47 particles with the Riesz repulsion 1/r⁶ in a periodic 2D cell

47 identical classical particles lie in a periodic cell of area 47, which is a square. They and their images interact by v(r) = 1/r⁶. Enclose e₀, the least value of the energy per particle e.

Bounds, including those on the frustration, are rounded outwards (lower ones down, upper ones up). Gaps come from the printed bounds.

The edges are 6.856, 6.856, and the wave exp(2πik·x) with indices (n₁ n₂) has k² = q/47, where q = n₁² + n₂². Take Ewald's split v = s + w with s = ∫ exp(−τr²) τ² dτ/Γ(3) over τ > π, and let a hat denote the Fourier transform. Then e = b + ½ Σ s(r) + ½ Σ m ŵ(k). The first sum is over a particle's partners and images, averaged over particles, and the second over k ≠ 0, with m = |Σ exp(2πik·x)|²/2209. The constant is b = [ŵ(0) − w(0)]/2 = 1.2919. Both sums are nonnegative, so e₀ ≥ 1.291.

A Bravais lattice fits if its reciprocal basis has integer indices with determinant ±47. The best found are:
basis | q | first three r (partners) | ½ Σ s | ½ Σ m ŵ | e, at most
(1 7) (7 2) | 50, 53 | 1.031 (2), 1.062 (2), 1.139 (2) | 0.6138 | 0.2045 | 2.111
(4 5) (7 −3) | 41, 58 | 0.934 (2), 1.111 (2), 1.246 (2) | 0.9020 | 0.2542 | 2.449
(1 6) (8 1) | 37, 65 | 0.887 (2), 1.176 (2), 1.255 (2) | 1.235 | 0.305 | 2.832
(5 3) (4 −7) | 34, 65 | 0.851 (2), 1.176 (2), 1.437 (2) | 1.67 | 0.37 | 3.34
None of 304 numerical descents beats the first.

Following Delsarte and Yudin, move a function g(x) = Σ g_k cos(2πk·x)/47 from the first sum to the second. Both stay nonnegative if g lies below s summed over images and g_k ≥ −ŵ(k), and the bound rises by [g₀ − g(0)]/2. Linear programs find g, and Taylor bounds on boxes prove the inequality. Gaps are relative to the 0.819 between b and the upper bound. Unused waves have g_k = 0, so their ½ Σ m ŵ is dropped, which is listed for the best trial on the same scale. The relaxed (dual) optimum can give an unused wave an impossible m ≤ −0.002, and the first with k² < 5.5 is named.
q up to | waves | lower bound | gap | dropped | violated | seconds
13 | 44 | 1.359 | 92% | 25% | m(4 0) = −0.22 | 0.1
29 | 96 | 1.729 | 47% | 25% | m(4 4) = −0.39 | 0.1
52 | 168 | 1.862 | 30% | 14% | m(8 1) = −0.11 | 0.5
104 | 332 | 2.072 | 4.8% | under 0.1% | m(9 5) = −0.18 | 0.6
157 | 496 | 2.083 | 3.4% | under 0.1% | m(10 8) = −0.059 | 1.1
234 | 748 | 2.083 | 3.4% | under 0.1% | m(15 4) = −0.095 | 0.8
So 2.083 ≤ e₀ ≤ 2.111.

Some waves of the best certificate, with m averaged over those related by symmetry (uncertified; 0 means zero within the solvers' tolerance):
indices | number | q | k | ŵ | ŵ + g_k | m, relaxed | m, trial
(1 0) | 4 | 1 | 0.146 | 6.84 | 11.5 | 0 | 0
(1 1) | 4 | 2 | 0.206 | 6.09 | 10.4 | 0 | 0
(2 0) | 4 | 4 | 0.292 | 4.90 | 8.59 | 0 | 0
(5 3) | 8 | 34 | 0.851 | 0.333 | 0.339 | 0 | 0
(6 0) | 4 | 36 | 0.875 | 0.283 | 0.244 | 0 | 0
(6 1) | 8 | 37 | 0.887 | 0.261 | 0.210 | 0 | 0
(6 2) | 8 | 40 | 0.923 | 0.205 | 0.130 | 0 | 0
(5 4) | 8 | 41 | 0.934 | 0.189 | 0.103 | 0 | 0
(6 3) | 8 | 45 | 0.978 | 0.137 | 0.045 | 0 | 0
(7 0) | 4 | 49 | 1.021 | 0.0999 | 0.0019 | 0 | 0
(5 5) | 4 | 50 | 1.031 | 0.0923 | 0 | 0.053 | 0
(7 1) | 8 | 50 | 1.031 | 0.0923 | 0 | 0.066 | 0.25
(6 4) | 8 | 52 | 1.052 | 0.0789 | 0 | 0.16 | 0
(7 2) | 8 | 53 | 1.062 | 0.0729 | 0 | 0.27 | 0.25
(7 3) | 8 | 58 | 1.111 | 0.0494 | 0 | 0.058 | 0
(6 5) | 8 | 61 | 1.139 | 0.0391 | 0 | 0.11 | 0.25
(8 0) | 4 | 64 | 1.167 | 0.0311 | 0 | 0.14 | 0
(7 4) | 8 | 65 | 1.176 | 0.0288 | 0.011 | 0 | 0
(8 1) | 8 | 65 | 1.176 | 0.0288 | 0.0030 | 0 | 0
(8 2) | 8 | 68 | 1.203 | 0.0229 | 0.013 | 0 | 0
(9 8) | 8 | 145 | 1.756 | 7.67×10⁻⁵ | 0.0033 | 0 | 0.25
Over all waves, and from unrounded values, the trial's ½ Σ (ŵ + g_k) m is 13% of the gap, with 12% from (9 8), and its pairs' s − g is the rest.

The infinite triangular crystal has e = 2.0706. This cell provably frustrates it, by between 0.012 and 0.041 per particle.